Density-matrix bounds for plumbane (PbH₄) as its Pb–H bonds stretch, (8e, 8o)

The model geometry is Td, with these bond lengths in Å: each Pb–H 1.76. From there Pb–H1, Pb–H2, Pb–H3 and Pb–H4 are set to r = 1.5, 1.76, 2.1, 2.6, 3, 3.5 and 4.4 Å, the pieces moving rigidly. At each point H is the Coulomb Hamiltonian of 8 electrons in the 8 natural orbitals of a ¹A₁ CASSCF/def2-SVP (core potential on Pb) solution, with 9 inner orbitals (4 a₁, 1 a₂, 2 b₁, 2 b₂) kept full. This finite model is defined by its integrals in double precision, and its lower bounds say nothing about the continuum.

Orbitals at 1.76 Å (C2v labels; main atomic weights):
1 (a₁): σ(Pb–H); Pb 6s 61%, H 1s 37%
2 (a₁): σ(Pb–H); H 1s 58%, Pb 6p 40%
3 (b₁): σ(Pb–H1, Pb–H2); H1/H2 1s 58%, Pb 6p 40%
4 (b₂): σ(Pb–H3, Pb–H4); H3/H4 1s 58%, Pb 6p 40%
5 (a₁): σ*(Pb–H); H 1s 59%, Pb 6s 38%
6 (a₁): σ*(Pb–H); Pb 6p 55%, H 1s 40%
7 (b₁): σ*(Pb–H1, Pb–H2); Pb 6p 55%, H1/H2 1s 40%
8 (b₂): σ*(Pb–H3, Pb–H4); Pb 6p 55%, H3/H4 1s 40%

E(r) is H's lowest singlet eigenvalue, in millihartree (mEh) from −194.064 hartree. The correlation energy will mean its depth below the restricted Hartree–Fock solution of H that is reached from Φ, the closed-shell determinant of these orbitals with most weight in that state. How do the lower bounds hold up along this path, and do MP2 or coupled cluster fall below them?

Energy bounds are rounded outwards (lower ones down, upper ones up), and MP2, CCSD and CCSD(T) energies towards E. The bounds' gaps, and the percentages that follow, come from the printed numbers.

⟨H⟩ is linear in the one- and two-electron density matrices (the moments), so its minimum under conditions that every state obeys is a lower bound, here certified in interval arithmetic. The minimizing moments are called the optimum. With annihilators a, occupations n = a†a and their total N, ⟨B†B⟩ ≥ 0 for any linear combination B of monomials aa (D), a†a† (Q) or a†a (G). For aaa (T1) or a†aa (T2), the three-electron terms cancel in ⟨B†B + BB†⟩ ≥ 0. The moments are spin-invariant, and obey the sum rules ⟨X(N − 8)⟩ = ⟨XS_z⟩ = 0 for X = 1 or a†a.

Full CI gives the trial state Ψ (¹A₁), which is numerically exact, so the gaps below are the lower bounds' own slack.
r | natural occupations | weight of Φ | correlation energy | E ≤
1.5 Å | 1.99 1.98 1.98 1.98 0.03 0.02 0.02 0.02 | 0.96 | 53.5 | 39.659
1.76 Å | 1.99 1.96 1.96 1.96 0.05 0.02 0.02 0.02 | 0.94 | 67.9 | −68.438
2.1 Å | 1.98 1.91 1.91 1.91 0.15 0.05 0.05 0.05 | 0.86 | 101 | −16.426
2.6 Å | 1.97 1.73 1.73 1.73 0.47 0.12 0.12 0.12 | 0.63 | 183 | 108.425
3 Å | 1.98 1.54 1.54 1.54 0.72 0.23 0.23 0.23 | 0.43 | 265 | 170.638
3.5 Å | 1.98 1.31 1.31 1.31 0.89 0.40 0.40 0.40 | 0.24 | 366 | 210.97
4.4 Å | 1.98 1.17 1.13 1.00 1.00 0.87 0.83 0.02 | 0.13 | 538 | 225.713

Lower bounds, with each gap as a share of the correlation energy:
r | DQ | DQG | DQG+T1 | DQG+T1+T2
1.5 Å | −23.4 (118%) | 32.60 (13%) | 38.477 (2.2%) | 39.621 (0.071%)
1.76 Å | −130.5 (91%) | −77.02 (13%) | −70.130 (2.5%) | −68.506 (0.10%)
2.1 Å | −93.9 (77%) | −29.65 (13%) | −19.57 (3.1%) | −16.645 (0.22%)
2.6 Å | −57.2 (91%) | 89.43 (10%) | 101.95 (3.5%) | 107.516 (0.50%)
3 Å | −162 (126%) | 153.16 (6.6%) | 162.91 (2.9%) | 169.107 (0.58%)
3.5 Å | −262 (129%) | 197.08 (3.8%) | 203.99 (1.9%) | 208.73 (0.61%)
4.4 Å | −435 (123%) | 222.40 (0.62%) | 225.558 (0.029%) | 225.682 (0.0058%)
mean seconds | 0.05 | 0.09 | 0.2 | 1.5

Next is the DQG optimum, uncertified. An eigenvalue is the least value of a condition's mean square over B with coefficients of norm 1 (– if above −10⁻⁵). At 3 Å, 3.5 Å and 4.4 Å another singlet is so close that the optimum may resemble a mixture of states.
r | DQG gap | largest difference from Ψ's occupations | T1 eigenvalue | T2 eigenvalue | gap closed by T1
1.5 Å | 7.059 | 0.0097 | −0.0075 | −0.013 | 83%
1.76 Å | 8.582 | 0.013 | −0.0093 | −0.015 | 80%
2.1 Å | 13.224 | 0.021 | −0.015 | −0.021 | 76%
2.6 Å | 18.995 | 0.038 | −0.034 | −0.046 | 66%
3 Å | 17.478 | 0.042 | −0.050 | −0.074 | 56%
3.5 Å | 13.89 | 0.027 | −0.075 | −0.12 | 50%
4.4 Å | 3.313 | 0.044 | −0.15 | −0.28 | 95%

At 1.76 Å, Ψ has the leading weights |22220000⟩ 0.937, |21121010⟩ 0.0064, |21211001⟩ 0.0064 (digits are occupations of that point's natural orbitals, in order). The DQG optimum violates T2, for example on orbitals 1, 2 [σ(Pb–H)] and 5, 6 [σ*(Pb–H)]. Take B₁ = a†₆↓a₂↑a₁↑ and B₂ = a†₁↓a₅↑a₁↑ (braces are anticommutators).
rounded mean of | Ψ | DQG
{B₁†, B₁} = n₁↑n₂↑(1−n₆↓) + (1−n₁↑)(1−n₂↑)n₆↓ = n₆↓ + n₁↑n₂↑ − n₁↑n₆↓ − n₂↑n₆↓ | 0.9673 | 0.9814
{B₂†, B₂} = n₁↑(1−n₁↓)n₅↑ + (1−n₁↑)n₁↓(1−n₅↑) | 0.0048 | −0.0004
{B₁†, B₂} = [n₁↑ + (1−n₁↑)]a†₁↓a†₂↑a₆↓a₅↑ = a†₁↓a†₂↑a₆↓a₅↑ | 0.0258 | 0.0366
The last column's −0.0004 for B₂ is already impossible, and the cross term makes it worse. For B = B₁ − 16B₂, ⟨B†B + BB†⟩ = 0.9814 − 256×0.0004 − 32×0.0366 = −0.2922, against 1.3705 in Ψ. Alone, this 2×2 block gives E ≥ −76.98, closing 0.5% of the gap.

That optimum also violates T1, for example on orbitals 1, 2 [σ(Pb–H)], 3 [σ(Pb–H1, Pb–H2)], 6 [σ*(Pb–H)] and 7 [σ*(Pb–H1, Pb–H2)]. Take B₁ = a₃↓a₂↑a₁↑ and B₂ = a₇↑a₆↓a₁↑.
rounded mean of | Ψ | DQG
{B₁†, B₁} = n₁↑n₂↑n₃↓ + (1−n₁↑)(1−n₂↑)(1−n₃↓) = 1 − n₁↑ − n₂↑ − n₃↓ + n₁↑n₂↑ + n₁↑n₃↓ + n₂↑n₃↓ | 0.9620 | 0.9724
{B₂†, B₂} = n₁↑n₆↓n₇↑ + (1−n₁↑)(1−n₆↓)(1−n₇↑) | 0.0066 | 0.0005
{B₁†, B₂} = [n₁↑ + (1−n₁↑)]a†₂↑a†₃↓a₇↑a₆↓ = a†₂↑a†₃↓a₇↑a₆↓ | −0.0334 | −0.0484
In the last column the cross term's size exceeds the Cauchy–Schwarz limit √(0.9724×0.0005) = 0.0220. For B = B₁ + 13B₂, ⟨B†B + BB†⟩ = 0.9724 + 169×0.0005 − 26×0.0484 = −0.2015, against 1.2090 in Ψ. Alone, this 2×2 block gains next to nothing.

At 2.6 Å, where the DQG gap is largest in mEh, Ψ has the leading weights |22220000⟩ 0.626, |21121010⟩ 0.047, |21211001⟩ 0.047. The DQG optimum violates T2, for example on orbitals 1 [Pb 6s] and 5 [σ*(Pb–H)]. For B = a†₁↓a₅↑a₁↑, {B†, B} = n₁↑(1−n₁↓)n₅↑ + (1−n₁↑)n₁↓(1−n₅↑) = n₁↓ − n₁↑n₁↓ + n₁↑n₅↑ − n₁↓n₅↑ has the mean 0.003 in Ψ, but −0.009 in that optimum. Alone, this inequality gives E ≥ 89.87, closing 2.3% of the gap.

That optimum also violates T1, for example on orbitals 2 [σ(Pb–H)] and 5, 6 [σ*(Pb–H)]. Take B₁ = a₆↑a₅↓a₅↑ and B₂ = a₆↑a₂↓a₂↑.
rounded mean of | Ψ | DQG
{B₁†, B₁} = n₅↑n₅↓n₆↑ + (1−n₅↑)(1−n₅↓)(1−n₆↑) = 1 − n₅↑ − n₅↓ − n₆↑ + n₅↑n₅↓ + n₅↑n₆↑ + n₅↓n₆↑ | 0.667 | 0.661
{B₂†, B₂} = n₂↑n₂↓n₆↑ + (1−n₂↑)(1−n₂↓)(1−n₆↑) | 0.089 | 0.039
{B₁†, B₂} = [n₆↑ + (1−n₆↑)]a†₅↑a†₅↓a₂↓a₂↑ = a†₅↑a†₅↓a₂↓a₂↑ | −0.171 | −0.189
In the last column the cross term's size exceeds the Cauchy–Schwarz limit √(0.661×0.039) = 0.161. For B = B₁ + 3B₂, ⟨B†B + BB†⟩ = 0.661 + 9×0.039 − 6×0.189 = −0.122, against 0.442 in Ψ. Alone, this 2×2 block gives E ≥ 89.46, closing 0.2% of the gap.

At 4.4 Å, Ψ has the leading weights |22220000⟩ 0.131, |22202000⟩ 0.128, |21120110⟩ 0.111. The DQG optimum violates T1, for example on orbitals 2 [σ(Pb–H1, Pb–H2)] and 6, 7 [σ*(Pb–H1, Pb–H2)]. Take B₁ = a₆↓a₆↑a₂↑ and B₂ = a₇↓a₇↑a₂↑.
rounded mean of | Ψ | DQG
{B₁†, B₁} = n₂↑n₆↑n₆↓ + (1−n₂↑)(1−n₆↑)(1−n₆↓) = 1 − n₂↑ − n₆↑ − n₆↓ + n₂↑n₆↑ + n₂↑n₆↓ + n₆↑n₆↓ | 0.337 | 0.168
{B₂†, B₂} = n₂↑n₇↑n₇↓ + (1−n₂↑)(1−n₇↑)(1−n₇↓) | 0.001 | 0.006
{B₁†, B₂} = [n₂↑ + (1−n₂↑)]a†₆↑a†₆↓a₇↓a₇↑ = a†₆↑a†₆↓a₇↓a₇↑ | 0.017 | 0.111
In the last column the cross term's size exceeds the Cauchy–Schwarz limit √(0.168×0.006) = 0.032. For B = B₁ − 2B₂, ⟨B†B + BB†⟩ = 0.168 + 4×0.006 − 4×0.111 = −0.252, against 0.273 in Ψ. Alone, this 2×2 block gives E ≥ 222.43, closing 0.9% of the gap.

MP2, CCSD (iterated from the CISD amplitudes) and CCSD(T) are floating-point values for the same H, on the restricted Hartree–Fock solution that Φ relaxes to. A value below a lower bound is marked with the first rung that shows it. A – means that the method was not run, the reference being too poor, or did not converge. Unmarked values lie above E.
r | HOMO–LUMO gap (hartree) | MP2 | CCSD | CCSD(T)
1.5 Å | 0.96 | 57.0 | 39.88 | 39.729
1.76 Å | 0.70 | −43.4 | −67.77 | −68.20
2.1 Å | 0.47 | 26.3 | −13.8 | −15.38
2.6 Å | 0.27 | 195.2 | 123.6 | 114.0
3 Å | 0.19 | 291.5 | 207.9 | 180.3
3.5 Å | 0.14 | 358.7 | – | –
4.4 Å | 0.07 | 247.6 | 210.9 < DQG | 22.5 < DQG
CCSD is below this H's exact energy at 4.4 Å, by at least 225.682 − 210.9 = 14.782 mEh (2.7% of the correlation energy). CCSD(T) is below this H's exact energy at 4.4 Å, by at least 225.682 − 22.5 = 203.182 mEh (38% of the correlation energy).

One point's lower bound and another's upper bound enclose E(4.4 Å) − E(1.76 Å), which the trial energies put at 294.151.
conditions | at least | at most | width over that
DQG | 222.40 − (−68.438) = 290.838 | 225.713 − (−77.02) = 302.733 | 4.0%
DQG+T1 | 225.558 − (−68.438) = 293.996 | 225.713 − (−70.130) = 295.843 | 0.63%
DQG+T1+T2 | 225.682 − (−68.438) = 294.12 | 225.713 − (−68.506) = 294.219 | 0.034%
DQG proves that 1.76 Å is the lowest of these points in this orbital space, whereas DQ cannot rule out 2.1 Å, 3 Å, 3.5 Å or 4.4 Å.